An exciton in an anisotropic sheet

The reduced masses along x and y are 1 and 5. In effective atomic units H = ½p_x² + 0.1p_y² − 1/r. Enclose E, the third level with even parity under x → −x and even parity under y → −y, in the 2D continuum.

Bounds are rounded outwards (lower ones down, upper ones up), and each ε up to which W ≥ 0 is proved is rounded down. Gaps and percentages come from the printed numbers.

Lowering every inverse mass to 0.2 leaves a Coulomb level with n = 5/2, so E ≥ −1/(2·0.2·2.5²) ≥ −0.4000.

To prove E ≥ ε, show that H − ε has at most two negative eigenvalues. For a share t of the kinetic energy, write H − ε = [t(p² + λ²)/2 − 1/r] + W. The bracket is diagonal in the Sturmians, which are Coulomb functions with the common exponent λ and ⟨1/r⟩ = 1. Its entries are tλn − 1, with n = radial nodes + |m| + ½, so only the first few are negative. W is a sum of squares ‖Xψ‖². Projecting each Xψ on a few Sturmians can only lower it, and leaves a finite matrix (Bazley–Fox).

Take t = 0.2, λ = 1.75 and ε = −0.3063, so that W = 0.4p_x² + 0.00005. Drop the last term, which is positive. Let c₁ to c₁₂ be ψ's coefficients on (n, abs(m)) = (1/2, 0), (3/2, 0), (5/2, 0), (5/2, 2), (7/2, 0), (7/2, 2), (9/2, 0), (9/2, 2), (9/2, 4), (11/2, 0), (11/2, 2), (11/2, 4). The bracket is nonnegative on all others, and on these it gives
  −0.825c₁² − 0.475c₂² − 0.125c₃² − 0.125c₄² + 0.225c₅² + 0.225c₆² + 0.575c₇² + 0.575c₈² + 0.575c₉² + 0.925c₁₀² + 0.925c₁₁² + 0.925c₁₂².
Projected on n ≤ 9/2, the term in p_x² adds
  0.1633(c₁ + (6/7)c₂ − (5/14)c₃ − (25√3/28)c₄ − (1/2)c₅ − (√15/4)c₆ − (9/14)c₇ − (9√5/28)c₈ − (5/14)c₁₀ − (√105/28)c₁₁)²
  + 0.3000(c₂ + (3/4)c₃ + (√3/8)c₄ − (7/12)c₅ − (7√15/24)c₆ − (3/4)c₇ − (3√5/8)c₈ − (5/12)c₁₀ − (√105/24)c₁₁)²
  + 0.3938(c₃ + (√3/6)c₄ + (5/9)c₅ + (√15/18)c₆ − c₇ − (√5/2)c₈ − (5/9)c₁₀ − (√105/18)c₁₁)²
  + 0.4219(c₄ + (7√5/45)c₆ − (√15/15)c₈ − (2√105/15)c₉ − (√35/45)c₁₁ − (2√105/45)c₁₂)²
  + 0.3889(c₅ + (√15/10)c₆ − c₁₀ − (√105/10)c₁₁)²
  + 0.4083(c₆ − (√7/7)c₁₁ − (2√21/7)c₁₂)².
The sum has the diagonal −0.662, −0.0550, 0.458, 0.734, 0.878, 1.30, 1.21, 1.39, 1.36, 1.51, 1.60, 1.71. Eliminating c₁₂ down to c₁ gives the pivots 1.71, 1.57, 1.28, 1.32, 1.23, 0.820, 0.968, 0.523, 0.422, 0.012, −0.459, −0.811. With only two negative pivots, E ≥ −0.3063.

Now every square is projected on n ≤ N + 1 and abs(m) ≤ max abs(m) + 1. The upper bound is Rayleigh–Ritz's on n ≤ N, with its own λ, and both are checked in interval arithmetic.
N | max abs(m) | functions | λ | t | lower | upper | gap/binding | seconds, given λ
5/2 | 2 | 4 | 1.8 | 0.19 | −0.316 | −0.159 | 0.69 | 0.03
9/2 | 4 | 9 | 1.8 | 0.17 | −0.292 | −0.203 | 0.39 | 0.03
13/2 | 6 | 16 | 1.5 | 0.2 | −0.261 | −0.2181 | 0.19 | 0.03
19/2 | 9 | 30 | 1.5 | 0.2 | −0.244 | −0.2248 | 0.085 | 0.04
27/2 | 10 | 54 | 1.5 | 0.2 | −0.2347 | −0.2262 | 0.037 | 0.04
39/2 | 12 | 98 | 1.5 | 0.19 | −0.2308 | −0.22668 | 0.018 | 0.05
55/2 | 15 | 168 | 1.5 | 0.19 | −0.2288 | −0.22682 | 0.0087 | 0.08
79/2 | 19 | 310 | 1.5 | 0.19 | −0.22776 | −0.22686 | 0.0040 | 0.2
111/2 | 24 | 572 | 1.5 | 0.19 | −0.22732 | −0.22687 | 0.0020 | 0.7
The binding energy obeys 0.22687 ≤ −E ≤ 0.22732, and relative gaps use its lower end. The earlier lower bounds fall short of the best upper one by 76% (heaviest mass) and 35% (the worked projection).

At N = 79/2 and ε = −0.22776, W = 0.405p_x² + 0.005p_y² + 0.01401. Without the term in p_x², the bound is −0.42; without p_y², the bound is −0.2356.

Keeping only the lowest angular momenta, at N = 79/2 and the same λ, with t searched afresh:
max abs(m) | its weight in ψ at N = 111/2 (uncertified) | lower | upper
0 | 0.56228 | −0.45 | −0.133
2 | 0.37867 | −0.241 | −0.203
4 | 0.05286 | −0.2293 | −0.2230
6 | 0.00558 | −0.2280 | −0.22633
8 | 5.5e-4 | −0.22779 | −0.22679

At N = 79/2 and λ = 1.5, a small t leaves more Sturmians with tλn < 1, and a large t makes W ≥ 0 fail sooner:
t | 1/(tλ) | W ≥ 0 is proved up to ε = | lower
0.02 | 33.3 | −0.0225 | none found
0.05 | 13.3 | −0.0563 | −0.237
0.1 | 6.67 | −0.1125 | −0.2294
0.19 | 3.51 | −0.2138 | −0.22776

The best Ritz function's moments (uncertified) are ⟨1/r⟩ ≈ 0.454, ⟨x²⟩ ≈ 3.90, ⟨y²⟩ ≈ 7.42, ⟨p_x²⟩ ≈ 0.157 and ⟨p_y²⟩ ≈ 1.48.

Other levels, bounded the same way:
sector | level | lower | upper | level − E ≥ | ≤
even in x, odd in y | 1 | −0.68359 | −0.68358 | −0.45672 | −0.45626
odd in x, even in y | 1 | −0.30861 | −0.30859 | −0.08174 | −0.08127
odd in x, odd in y | 1 | −0.15855 | −0.15854 | 0.06832 | 0.06878
even in x, even in y | 1 | −4.2011 | −4.1981 | −3.9743 | −3.9707

Varying the mass along y:
mass along y | binding at least | at most
1.5 | 0.10380 | 0.10387
3.5 | 0.17971 | 0.18008
5 | 0.22687 | 0.22732
7 | 0.28248 | 0.28330